Glauber dynamics of a lattice gas on the stack of honeycomb layers

Every site of the stack of honeycomb layers (each site has 3 in-plane bonds and 2 interlayer bonds) has a particle (●) or none (○). A configuration's weight has a factor 3 per in-plane bond with both ends occupied, 1/2 per interlayer bond with both ends occupied and 1/8 per particle. At rate 1 each site is redrawn given the rest. Bound the generator's least nonzero decay rate Δ, for all large periodic systems whose sides are multiples of 6 cells.

All bounds and ranges are rounded outwards (lower limits down, upper ones up). The percentage width comes from the printed bounds.

Dobrushin's bound. A one-site difference between two coupled copies heals at rate 1. It spreads to a neighbour no faster than its influence, the total variation by which it changes that neighbour's law. So Δ ≥ 1 − Σ influence. Throughout, outside neighbours are treated as independent, even if shared or adjacent, which only adds cases. A site's law, as one neighbour (the partner) changes, with one row for each value of its odds:
other neighbours | odds ●:○ without the partner | P(●) if the partner is ●, ○ | influence
in-plane bond (largest only):
in-plane ●●, interlayer ●● | 9:32 | 27/59, 9/41 | 576/2419
in-plane ●●, interlayer ●○ | 9:16 | 27/43, 9/25 | 288/1075
in-plane ●●, interlayer ○○ | 9:8 | 27/35, 9/17 | 144/595
in-plane ●○, interlayer ●● | 3:32 | 9/41, 3/35 | 192/1435
in-plane ●○, interlayer ●○ | 3:16 | 9/25, 3/19 | 96/475
in-plane ●○, interlayer ○○ | 3:8 | 9/17, 3/11 | 48/187
in-plane ○○, interlayer ●○ | 1:16 | 3/19, 1/17 | 32/323
in-plane ○○, interlayer ○○ | 1:8 | 3/11, 1/9 | 16/99
interlayer bond:
in-plane ●●●, interlayer ● | 27:16 | 27/59, 27/43 | 432/2537
in-plane ●●●, interlayer ○ | 27:8 | 27/43, 27/35 | 216/1505
in-plane ●●○, interlayer ● | 9:16 | 9/41, 9/25 | 144/1025
in-plane ●●○, interlayer ○ | 9:8 | 9/25, 9/17 | 72/425
in-plane ●○○, interlayer ● | 3:16 | 3/35, 3/19 | 48/665
in-plane ●○○, interlayer ○ | 3:8 | 3/19, 3/11 | 24/209
in-plane ○○○, interlayer ● | 1:16 | 1/33, 1/17 | 16/561
in-plane ○○○, interlayer ○ | 1:8 | 1/17, 1/9 | 8/153
With the largest influences rounded up, 1 − (3·0.268 + 2·0.1703) is about −0.14, so it fails.

Pairs. Minus the generator is a sum H of projectors hₓ = 1 − (conditional average over site x), which commute unless adjacent, so H² ≥ H + Σ{h,h′} over bonds. Also {h,h′} ≥ −c(h + h′), with c the two sites' maximal correlation given the rest. The largest distinct values:
bond | their odds without each other | joint weights | c²
in-plane | 9:16, 9:16 | [[243,144], [144,256]] | 41472²/(387·400·387·400) = 0.0718
interlayer | 27:16, 27:16 | [[729,864], [864,512]] | 373248²/(1593·1376·1593·1376) = 0.0290
So the largest c on each bond equals the largest influence, and this gains nothing on Dobrushin.

The coefficient of h may depend on the other sites, which h leaves alone. An exact check shows {h,h′} + ah + a′h′ ≥ 0 with these a, listed by the site's odds without its partner, for partner ●, ○:
interlayer bond: 27:16 → 0.232, 0.096; 27:8 → 0.175, 0.063; 9:16 → 0.263, 0.099; 9:8 → 0.262, 0.1; 3:16 → 0.174, 0.062; 3:8 → 0.239, 0.088; 1:16 → 0.08, 0.027; 1:8 → 0.135, 0.047
in-plane bond: 9:32 → 0.146, 0.304; 9:16 → 0.21, 0.349; 9:8 → 0.258, 0.361; 3:32 → 0.035, 0.286; 3:16 → 0.095, 0.291; 3:8 → 0.17, 0.329; 1:32 → −0.02, 0.247; 1:16 → 0.017, 0.246; 1:8 → 0.065, 0.269
Over its bonds, a site's a add up, for example, to 2·0.232 + 3·0.146 = 0.902 amid in-plane ●●●, interlayer ●●; 0.096 + 0.175 + 3·0.21 = 0.901 amid in-plane ●●●, interlayer ●○; 2·0.263 + 0.304 + 2·0.035 = 0.9 amid in-plane ●●○, interlayer ●●; 0.099 + 0.262 + 0.349 + 2·0.095 = 0.9 amid in-plane ●●○, interlayer ●○; 2·0.1 + 0.361 + 2·0.17 = 0.901 amid in-plane ●●○, interlayer ○○; 0.062 + 0.239 + 2·0.291 + 0.017 = 0.9 amid in-plane ●○○, interlayer ●○; 2·0.088 + 2·0.329 + 0.065 = 0.899 amid in-plane ●○○, interlayer ○○. The largest possible sum is 0.902, so Δ ≥ 0.098.

Clusters. A semidefinite program shares the products in H² among the bonds and the connected sets of k sites, so that each set's Σb{h,h′} + Σah is ≥ 0 for every boundary. Then Δ ≥ 1 − Σa, summed over the sets that contain a site.
k | shapes | boundary cases | Δ ≥ (each a constant) | Δ ≥ (each a depends on the neighbours) | unknowns in the latter | seconds
2 | 2 | 81 | fails (≈ −0.14) | 0.102 | 34 | 0.05
3 | 3 | 927 | fails (≈ −0.10) | 0.154 | 163 | 2
Without the positive products of non-neighbours, k = 3 gives 0.121.

Upper bound. Δ ≤ ⟨H²⟩/⟨H⟩ for any test function. Take Σεₓuₓ, with u = 1, 0 on ●, ○ and ε changing sign across interlayer bonds only. With dₓ = hₓuₓ, the ratio is 1 + 2Σ_bonds Re(ε*ε′)⟨dd′⟩/Σ_sites |ε|²⟨d²⟩. Each average lies between its extremes over all boundary conditions of a surrounding patch:
patch | ⟨d²⟩ | ⟨dd′⟩ in-plane | ⟨dd′⟩ interlayer | Δ ≤
10 sites (0.03 s) | 0.064 to 0.205 | −0.0475 to −0.0054 | 0.0034 to 0.0243 | 0.888
14 sites (0.06 s) | 0.075 to 0.201 | −0.0471 to −0.0076 | 0.0044 to 0.024 | 0.843
20 sites (0.8 s) | 0.076 to 0.184 | −0.0451 to −0.0106 | 0.0053 to 0.0216 | 0.770
Per cell, the last is 1 + (−6·0.0106 − 4·0.0053)/(2·0.184). So 0.154 ≤ Δ ≤ 0.770, a width of 80% of the upper bound.